C–H stretches of methyl nitrite with 2 quanta

In methyl nitrite (SMILES CON=O), with the dihedral O–N–O–C near 180°, take 3 C–H bonds that share their C atom, and no other motion. With Δrᵢ a bond's extension and Morse parameters a = (1.94, 1.94, 1.93) Å⁻¹, let xᵢ = aᵢΔrᵢ ∈ ℝ, pᵢ = −i∂/∂xᵢ and yᵢ = 1 − exp(−xᵢ). Masses, angles and B3LYP/def2-SVP force constants, rounded, give in cm⁻¹

H = 68.2(p₁² + p₂²) + 67.5p₃² − 3.49p₁p₂ − 3.54(p₁p₃ + p₂p₃) + 35400(y₁² + y₂²) + 35900y₃² + 490y₁y₂ + 270(y₁y₃ + y₂y₃).

With eigenvalues E₀ ≤ E₁ ≤ … counted by multiplicity, enclose the cluster E₄ to E₉, in which the bonds share 2 quanta. All claims are about this model, not about experiment.

Bounds, including derived ones and the highest Ritz value, are rounded outwards (lower ones down, upper ones up), and the fraction paid for each cross term is rounded up. Percentages come from the printed numbers.

Uncoupled, the Morse levels are 3107.591(v + ½) − 68.2(v + ½)² for bonds 1, 2 and 3113.358(v + ½) − 67.5(v + ½)² for bond 3. In products of those states the cluster's diagonal energies are 10421.2 for |200⟩, |020⟩; 10558.6 for |110⟩; 10565.1 for |101⟩, |011⟩; 10436.5 for |002⟩. Moving one quantum gives elements such as ⟨200|H|110⟩ = −37.0, ⟨200|H|101⟩ = −44.2, ⟨110|H|101⟩ = −32.4, ⟨101|H|011⟩ = −27.1 and ⟨101|H|002⟩ = −44.3; for harmonic bonds 1 and 2 with a single quantum it would be −1.745·22.78 + 245/22.78 = −29.0, where 22.78 is √(35400/68.2). The eigenvalues of this block are the usual local-mode estimate, and are not bounds.

To count levels, pay for each cross term out of its two squares (2|ab| ≤ a² + b²). That leaves (0.947, 0.947, 0.946) of the pᵢ² terms and (0.989, 0.989, 0.992) of the yᵢ² terms, so H is at least a sum of Morse oscillators with levels 3007.440(v + ½) − 64.5854(v + ½)² for bonds 1, 2 and 3015.994(v + ½) − 63.855(v + ½)² for bond 3. It gives E₄ ≥ 10094.5, which is 272 too low. But it has just 10 states with at most 2 quanta, and the lowest of the others, |030⟩, proves E₁₀ ≥ 12714.4.

That is 2108 above the highest Ritz value in those 10 products, 10605.94, so Temple's inequality, with that Ritz vector's variance, gives E₉ ≥ 10600.60. For the other levels it would divide by spacings inside the cluster. Lehmann's method needs only the outer gap: if (H − λ)(H − 12714.4) is negative on a j-dimensional space, then E_(10−j) > λ. The table gives the distance between Lehmann's and Ritz's bounds before rounding, for three levels and for the widest in the cluster, which is also given relative to the cluster's spread of 238.

quanta in the basis | functions | E₀ | E₄ | E₉ | widest | widest/spread | time
≤ 2 | 10 | 0.072 | 9.9 | 5.3 | 9.9 | 4.2% | 50 ms
≤ 4 | 35 | 0.00063 | 1.5 | 0.69 | 1.5 | 0.63% | 90 ms
≤ 6 | 84 | 1.1×10⁻⁵ | 0.017 | 0.012 | 0.017 | 0.0071% | 100 ms
≤ 8 | 165 | 6.1×10⁻⁷ | 0.00047 | 0.00031 | 0.00048 | 0.00020% | 400 ms

The best enclosures are 4612.69863 ≤ E₀ ≤ 4612.69864 and the following. The last column is the Ritz state's weight on products with all quanta in one bond, uncertified.

level | enclosure | block's eigenvalue | which is | weight
E₄ | [10366.4261, 10366.4267] | 10370.09 | too high | 0.71
E₅ | [10408.8122, 10408.8128] | 10411.58 | too high | 0.94
E₆ | [10421.1984, 10421.1989] | 10423.89 | too high | 0.94
E₇ | [10551.1101, 10551.1106] | 10553.25 | too high | 0.28
E₈ | [10601.1034, 10601.1038] | 10603.02 | too high | 0.06
E₉ | [10604.0112, 10604.0116] | 10605.91 | too high | 0.06

The same calculation encloses the lower clusters. The lowest 3 levels of a cluster span [99.006, 99.007] with 1 quantum and [54.771, 54.773] with 2. So for these C–H bonds the span provably shrinks from 1 to 2 quanta.

Gaps and ratios use the printed bounds unless stated. Intermediate decimals and uncertified values are each rounded from full precision.